An exciton moving across a magnetic field

An electron and a hole with mass ratio m_h/m_e = 7 have pseudomomentum K = 4 across a field B = 1, which puts their guiding centres K/B = 4 apart. In units with reduced mass and Coulomb coupling 1, their relative motion has H = ½(p + A)² + (7/128)(x − 4)² + (7/128)y² − 1/r, with A = (−0.375y, 0.375x, 0). Enclose E, the lowest level with even parity under z → −z, in the 3D continuum.

Bounds, including intermediate ones, are rounded outwards (lower ones down, upper ones up). Gaps and percentages come from the printed numbers.

Expanded, H = H₀ − 1/r with H₀ = ½p² + 0.125ρ² − 0.4375x + 0.375L_z + 0.875, where ρ² = x² + y². Its normal modes have Ω⁴ − 0.78125Ω² + 0.01196 = 0, or Ω = 0.125 and 0.875, and motion along z is free. So its spectrum in the sector starts at E₀ = 0.5.

By the diamagnetic inequality, 0.445(p + A)² − 1/r ≥ −0.5/0.89. The rest of H is at least 0.1171, so E ≥ −0.4447. Giving 0.13p² to the attraction puts its level n = 1 at −0.5/0.26. Then H₀ − 0.13p² has Ω⁴ − 0.65125Ω² + 0.0019691 = 0, or Ω = 0.05512 and 0.8051; and a classical minimum of −819/1136, so it's at least −0.2909. Together, E ≥ −2.2140. From above, the trial function e^(−λr) with nℓ, m = 1s, 0 has ⟨H⟩ = 0.5λ² − λ + 0.875 + 0.25/λ², and λ = 1.3 gives E ≤ 0.5680.

To prove E ≥ ε, show that H − ε has no negative eigenvalue. For a share t of the kinetic energy, write H − ε = [t(p² + λ²)/2 − 1/r] + W. The bracket is diagonal in the Sturmians, which are Coulomb functions with the common exponent λ and ⟨1/r⟩ = 1. Its entries are tλn − 1, with n = radial nodes + ℓ + 1, so only the first few are negative. If W ≥ 0, then W ≥ WP(PWP)⁻¹PW for any projector P (Aronszajn), and with P on a few Sturmians that leaves a finite matrix. For one function φ, with w = ⟨s, Wφ⟩ on each Sturmian s, the determinant changes sign, so that one negative eigenvalue is lifted, if ⟨φ, Wφ⟩ + Σw²/(tλn − 1) < 0. Sturmians left out of a table have w = 0.

Take t = 0.22, λ = 2.5 and ε = −0.8. Then H₀ − 0.11p² has Ω⁴ − 0.67125Ω² + 0.00295664 = 0, or Ω = 0.0665880 and 0.816588; and a classical minimum of −231/464, so it's at least −0.056257. That is at least ε + tλ²/2 = −0.1125, so W ≥ 0. For the single Sturmian φ with nℓ, m = 1s, 0, which L_z annihilates,
  Wφ = [1.95/r − 1.45 + 0.125ρ² − 0.4375x]φ.
The table has each operator's element between s and φ at λ = 1. By scaling, w is their sum with the weights −1.45/2.5 = −0.58, 0.125/2.5³ = 0.008 and −0.4375/2.5² = −0.07, plus 1.95 for s = φ.
s (nℓ, m) | overlap | ρ² | x | w | tλn − 1 | w²/(tλn − 1)
1s, 0 | 1 | 2 | 0 | 1.386 | −0.45 | −4.269
2s, 0 | −√2/2 | −3√2 | 0 | 0.3762 | 0.1 | 1.415
2p, 1 | 0 | 0 | −1 | 0.07000 | 0.1 | 0.04900
2p, −1 | 0 | 0 | 1 | −0.07000 | 0.1 | 0.04900
3s, 0 | 0 | 2√3 | 0 | 0.02771 | 0.65 | 0.0012
3p, 1 | 0 | 0 | 1/2 | −0.03500 | 0.65 | 0.0019
3p, −1 | 0 | 0 | −1/2 | 0.03500 | 0.65 | 0.0019
3d, 0 | 0 | −√6 | 0 | −0.01960 | 0.65 | 5.9e-4
4s, 0 | 0 | −1 | 0 | −0.008000 | 1.2 | 5.3e-5
4d, 0 | 0 | 1 | 0 | 0.008000 | 1.2 | 5.3e-5
The last column and ⟨φ, Wφ⟩ = 1.386 add up to −1.4 < 0. That lifts the bracket's only negative entry, so E ≥ −0.8.

Now P takes all Sturmians with n ≤ N. The upper bound is Rayleigh–Ritz's in the same shells, with its own λ, and both are checked in interval arithmetic.
N | functions | λ | t | lower | upper | gap/binding | seconds, given λ
1 | 1 | 2.3 | 0.23 | −0.72 | 0.57 | 5.8 | 0.01
2 | 4 | 2.1 | 0.17 | −0.24 | 0.43 | 3.0 | 0.02
3 | 10 | 2.1 | 0.13 | −0.03 | 0.39 | 1.9 | 0.02
5 | 35 | 2.1 | 0.091 | 0.14 | 0.342 | 0.90 | 0.02
7 | 84 | 2.5 | 0.062 | 0.209 | 0.315 | 0.47 | 0.05
10 | 220 | 2.5 | 0.053 | 0.251 | 0.289 | 0.17 | 0.2
14 | 560 | 2.5 | 0.049 | 0.2681 | 0.2759 | 0.035 | 2
The binding energy obeys 0.2241 ≤ E₀ − E ≤ 0.2319, and relative gaps use its lower end. The earlier lower bounds fall short of the best upper one by 322% (diamagnetic inequality), 1110% (shared kinetic energy) and 480% (one-function projection).

Perturbation theory from −1/2 adds 1.125 at first order, and −43/192 (ℓ = 0), −441/1024 (ℓ = 1) and −5/96 (ℓ = 2) at second order. Its total, −0.082, is below the best lower bound by 156% of the binding energy.

Keeping only the lowest angular momenta, at N = 10 and the same λ, with t searched afresh:
max ℓ | its weight in ψ at N = 14 (uncertified) | lower | upper
0 | 0.1127 | −0.67 | 0.56
1 | 0.1261 | −0.21 | 0.42
2 | 0.1400 | 0.00 | 0.38
3 | 0.1480 | 0.10 | 0.350
4 | 0.1390 | 0.16 | 0.333

The best Ritz function's moments (uncertified), with the first trial's in brackets, are ⟨1/r⟩ ≈ 0.360 (1.30), ⟨x²⟩ ≈ 10.1 (0.592), ⟨y²⟩ ≈ 0.858 (0.592), ⟨z²⟩ ≈ 3.43 (0.592), ⟨x⟩ ≈ 2.93 (0) and ⟨L_z⟩ ≈ −3.32 (0).

Varying m_h/m_e, which leaves E₀ the same:
m_h/m_e | binding at least | at most
1.25 | 0.2097 | 0.2131
2 | 0.2084 | 0.2156
7 | 0.2241 | 0.2319